Is there a gap in a qubit chain with the moves 0011 ↔ 0110, 0101 ↔ 1100 and 0111 ↔ 1011 ↔ 1110?

Each site of an infinite chain has the states |0⟩, |1⟩, and H = Σhᵢ, where hᵢ acts on 4 consecutive sites as P₁ + P₂ + P₃ + P₄, with orthogonal projectors on
P₁: |0011⟩ + 3|0110⟩
P₂: 2|0101⟩ − |1100⟩
P₃: 3|0111⟩ − |1011⟩ − |1110⟩
P₄: |0001⟩
Bound Δ, the infimum of the positive spectrum over all finite defects and domain walls between zero-energy states.

All bounds are rounded outwards (lower ones down, upper ones up).

The moves conserve the count N(1). Up to period 3, the repeating patterns on which no term acts are 0, 1 and 001.

Upper bounds. H maps a finite defect in such patterns only to other shapes and positions of it, and any positive level among these is at least Δ (z is the Bloch phase per step, tried at ±1). A search of hundreds of defects for low levels gave these examples:
- …000 11 000… and …000 101 000… form a closed class, which travels in steps of 1. On it 10H = [[22+3z+3z⁻¹,−4], [−4,18]]. At z = −1 the lowest level is (17 − √17)/10 ≤ 1.288.
- …000 1 000… cannot move. On it H = 1.
- …111 0 111… only hops, in steps of 1. On it 11H = 11 − 3z − 3z⁻¹ + z² + z⁻² − 3z³ − 3z⁻³. At z = 1 this is 1/11.
- …111 0001111 000… reaches more than 1000 shapes. Keeping 3, 10, 40, 200, 1000 of them, always adding the narrowest neighbour (widths up to 7, 7, 7, 9, 12), and minimizing ⟨H²⟩/⟨H⟩, which ignores zero modes, gives Δ ≤ 1.97, 0.630, 0.221, 0.0970, 0.0291.

On 5 sites, h₁+h₂ splits the strings on which it acts into connected classes:
00001 (and 2 more with this spectrum): 1
00011 00101 00110 01100: [[11,0,3,0], [0,8,0,−4], [3,0,10,3], [0,−4,3,11]]/10, characteristic polynomial 500x⁴ − 2000x³ + 2815x² − 1630x + 324, eigenvalues 0.441, 0.760, 1.24, 1.56
the 9 strings connected to 00111: characteristic polynomial x³(x − 1)²(12100x⁴ − 48400x³ + 68620x² − 40440x + 8307), eigenvalues 0 (×3), 0.478, 0.762, 1 (×2), 1.24, …
01010 11000: [[4,−2], [−2,1]]/5, eigenvalues 0, 1
01111 10111 11011 11101 11110: [[9,−3,0,−3,0], [−3,10,−3,1,−3], [0,−3,1,0,1], [−3,1,0,1,0], [0,−3,1,0,1]]/11, eigenvalues 0 (×3), 8/11, 14/11

On 7 sites, h₁+h₂+h₃+h₄ has these classes:
0000001 (and 11 more with this spectrum): 1
0000011 0000101 0000110 0001010 0001100 0010100 0011000 0110000: [[11,0,3,0,0,0,0,0], [0,18,0,0,−4,0,0,0], [3,0,20,0,3,0,0,0], [0,0,0,18,0,0,−4,0], [0,−4,3,0,22,0,3,0], [0,0,0,0,0,8,0,−4], [0,0,0,−4,3,0,12,3], [0,0,0,0,0,−4,3,11]]/10, eigenvalues 0.463, 0.890, 1.00, 1.43, …
the 29 strings connected to 0000111: eigenvalues 0.00749, 0.0411, 0.0916, 0.420, …
the 34 strings connected to 0001111: eigenvalues 0.000531, 0.00616, 0.0132, 0.139, …
the 21 strings connected to 0011111: eigenvalues 0, 0.000545, 0.00113, 0.0800, 0.406, …
0101000 1100000: [[4,−2], [−2,1]]/5, eigenvalues 0, 1
0101001 1100001: [[4,−2], [−2,6]]/5, characteristic polynomial 5x² − 10x + 4, eigenvalues (5 − √5)/5, (5 + √5)/5
0111111 1011111 1101111 1110111 1111011 1111101 1111110: [[9,−3,0,−3,0,0,0], [−3,10,−3,1,−3,0,0], [0,−3,10,−3,1,−3,0], [−3,1,−3,11,−3,1,−3], [0,−3,1,−3,2,0,1], [0,0,−3,1,0,1,0], [0,0,0,−3,1,0,1]]/11, eigenvalues 0 (×3), 6/11, 10/11 (×2), 18/11

Lower bounds. Let εₘ be the least nonzero level of m consecutive terms with open ends. Terms more than 3 apart commute, so their products are ≥ 0, and ‖h‖ ≤ 1. Squaring the block and adding its translates, as Knabe did, then gives Δ ≥ (mεₘ − 3²)/(m − 3), which no length below makes positive. A semidefinite program also looks for a γ for which H² − γH splits into positive m-term pieces and positive distant products, so Δ ≥ γ.
m | largest matrix | εₘ ≥ | in the class of | unknowns in the program | γ | seconds
4 | 34 | 0.000531 | 0001111 | 283 | fails (≈ −0.87) | 0.09
5 | 68 | 0.00009 | 00111111 | 1302 | fails (≈ −0.53) | 1
6 | 126 | 0.000121 | 001111111 | – | not run | 0.03
7 | 251 | 0.000126 | 0011111111 | – | not run | 0.1

So Δ ≤ 0.0291, and none of these lower bounds is positive.